Ground-state bootstrap of a loop of three Josephson junctions

Superconducting islands 1 and 2 and the ground, 0, are joined by the junctions 1–0 (area 0.75), 1–2 (area 0.5, flux phase π) and 2–0. A junction of the default area, 1, has capacitance C and Josephson energy 10, in units of e²/2C. A further capacitance 2C joins 1–2. H = 4nᵀc⁻¹n + V, where c is the capacitance matrix in units of C, nⱼ = −i ∂/∂φⱼ counts Cooper pairs, with no cut-off, and
  V = −7.5 cos φ₁ − 10 cos φ₂ + 5 cos(φ₁ − φ₂).
Bound the ground energy E₀ on both sides.

Bounds, including derived ones, are rounded outwards (lower ones down, upper ones up). Gaps and growth factors come from the printed numbers.

Here c = [3.25, −2.5; −2.5, 3.5], so the charging energy is (112n₁² + 160n₁n₂ + 104n₂²)/41. The ground state is invariant under (φ₁, φ₂) → (−φ₁, −φ₂). For an angle θ, write i[H, θ] = 2κm with [θ, m] = i, and V′ = i[m, V]. The stationarity of m sin tθ is the recursion 2κt⟨m cos tθ m⟩ = ⟨V′ sin tθ⟩ − ½κt³⟨cos tθ⟩. For instance, at t = 1:
  θ = φ₁: κ = 112/41, m = (7n₁ + 5n₂)/7, V′ = (105 sin φ₁ + 100 sin φ₂ − 20 sin(φ₁ − φ₂))/14
    ⟨m cos θ m⟩ = (4305 − 1568⟨cos φ₁⟩ − 820⟨cos φ₂⟩ − 4305⟨cos 2φ₁⟩ − 4100⟨cos(φ₁ + φ₂)⟩ + 4100⟨cos(φ₁ − φ₂)⟩ + 820⟨cos(2φ₁ − φ₂)⟩)/6272
  θ = φ₁ − φ₂: κ = 56/41, m = (4n₁ − 3n₂)/7, V′ = (30 sin φ₁ − 30 sin φ₂ − 35 sin(φ₁ − φ₂))/7
    ⟨m cos θ m⟩ = (−1435 + 1230⟨cos φ₁⟩ + 1230⟨cos φ₂⟩ − 392⟨cos(φ₁ − φ₂)⟩ − 1230⟨cos(2φ₁ − φ₂)⟩ − 1230⟨cos(φ₁ − 2φ₂)⟩ + 1435⟨cos(2φ₁ − 2φ₂)⟩)/1568
  θ = φ₂: κ = 104/41, m = (10n₁ + 13n₂)/13, V′ = (75 sin φ₁ + 130 sin φ₂ + 15 sin(φ₁ − φ₂))/13
    ⟨m cos θ m⟩ = (5330 − 615⟨cos φ₁⟩ − 1352⟨cos φ₂⟩ − 3075⟨cos(φ₁ + φ₂)⟩ + 3075⟨cos(φ₁ − φ₂)⟩ − 5330⟨cos 2φ₂⟩ + 615⟨cos(φ₁ − 2φ₂)⟩)/5408

For a real periodic F, H is the local energy ε = (H exp F)/exp F plus a positive form in the operators ∂ⱼ − ∂ⱼF. Take
  F = 0.8 cos φ₁ + 1.1 cos φ₂ − 0.5 cos(φ₁ − φ₂)
  ∂₁F = −0.8 sin φ₁ + 0.5 sin(φ₁ − φ₂)
  ∂₂F = −1.1 sin φ₂ − 0.5 sin(φ₁ − φ₂)
  ε = (−5288 − 10235 cos φ₁ − 14140 cos φ₂ + 1792 cos 2φ₁ + 3520 cos(φ₁ + φ₂) + 5330 cos(φ₁ − φ₂) + 3146 cos 2φ₂ − 640 cos(2φ₁ − φ₂) − 660 cos(φ₁ − 2φ₂) + 350 cos(2φ₁ − 2φ₂))/2050
A sum of squares proves ε ≥ −9.01, so E₀ ≥ −9.01. With more harmonics,
  F = 1.06 cos φ₁ + 1.46 cos φ₂ − 0.05 cos 2φ₁ − 0.06 cos(φ₁ + φ₂) − 0.49 cos(φ₁ − φ₂) − 0.07 cos 2φ₂
  ε = (−456859 − 359050 cos φ₁ − 520176 cos φ₂ + 101892 cos 2φ₁ + 245084 cos(φ₁ + φ₂) + 127636 cos(φ₁ − φ₂) + 203720 cos 2φ₂ − 29680 cos 3φ₁ − 59728 cos(2φ₁ + φ₂) − 12352 cos(2φ₁ − φ₂) − 69976 cos(φ₁ + 2φ₂) − 13244 cos(φ₁ − 2φ₂) − 53144 cos 3φ₂ + 1400 cos 4φ₁ + 2880 cos(3φ₁ + φ₂) + 3920 cos(3φ₁ − φ₂) + 4492 cos(2φ₁ + 2φ₂) + 14007 cos(2φ₁ − 2φ₂) + 3864 cos(φ₁ + 3φ₂) + 4116 cos(φ₁ − 3φ₂) + 2548 cos 4φ₂)/102500
Now ε ≥ −8.65, so E₀ ≥ −8.65.

At level L, an operator O combines products of up to L of V's exponentials, and of up to L − 1 with one nⱼ. Every state has ⟨O†O⟩ ≥ 0, and the ground state is stationary and has ⟨O†[H, O]⟩ ≥ 0 too. The least and greatest ⟨H⟩ that they allow bound E₀, by exactly checked semidefinite duals. The gap is from the lower bound to the best trial energy, relative to the zero-point energy, E₀ − min V ≈ 4.51.

L | operators | lower, from ⟨O†O⟩ alone | lower | upper | gap | seconds
1 | 9 | −8.97 | −8.74 | none | 0.12 | 0.08
2 | 33 | −8.251 | −8.215 | −7.08 | 0.0028 | 0.4
3 | 75 | −8.2111 | −8.20263 | −8.02 | 2.3×10⁻⁵ | 4
4 | 135 | −8.2048 | −8.2025276 | −8.104 | 4.4×10⁻⁷ | 36

Trial states give E₀ ≤ −8.124 (a product state) and E₀ ≤ −8.2025256 (all |nⱼ| ≤ 15). The bootstrap's upper bound can't pass about −8.161, the ground energy with n shifted by (0.5, 0.5), whose commutators are the same. With constraints left out at level 2:

restriction | lower | distance from the best trial energy grows by
only multiples of one term's angle | −8.229 | ×2.1
⟨O†[H, O]⟩ ≥ 0 only at level 1, stationarity kept | −8.247 | ×3.6
no product of two exponentials | −8.271 | ×5.5
no new operator uses φ₁ | −8.276 | ×5.9
no new operator uses φ₁ − φ₂ | −8.240 | ×3.0

The constraints bound other means too. The last two columns are uncertified.

mean of | certified at level 2, with ⟨H⟩ ≤ the trial energy | an optimum of ⟨O†O⟩ ≥ 0 at level 1 | product state
cos φ₁ | [0.606, 0.653] | 0.56 | 0.67
cos(φ₁ − φ₂) | [0.370, 0.430] | 0.13 | 0.52
cos φ₂ | [0.747, 0.761] | 0.70 | 0.78
n₁² | [0.265, 0.326] | 0.20 | 0.30
n₁n₂ | [−0.007, 0.019] | 0.031 | 0 within 10⁻⁴
n₂² | [0.473, 0.510] | 0.37 | 0.50

The mean of 5 cos(φ₁ − φ₂) is provably positive, so that term is frustrated. O = −0.3 sin φ₁ + 0.3 sin φ₂ − sin(φ₁ − φ₂) has zero mean, ⟨O[H, O]⟩ ≤ 1.092 and ⟨O²⟩ ≥ 0.98, so E₁ − E₀ ≤ 1.115 (diagonalization gives 0.927). With a flux phase of 0 on junction 1–2 instead, level 2 and a trial state put E₀ in [−15.7970, −15.7942], lower by at least 7.59. With a flux phase of π/2 on junction 1–2 instead, level 2 and a trial state put E₀ in [−13.4754, −13.4730], lower by at least 5.27. The harmonic approximation min V + ½Σω, with min V ≈ −12.708 and ω ≈ 1.90, 8.28, gives −7.618, which is provably too high.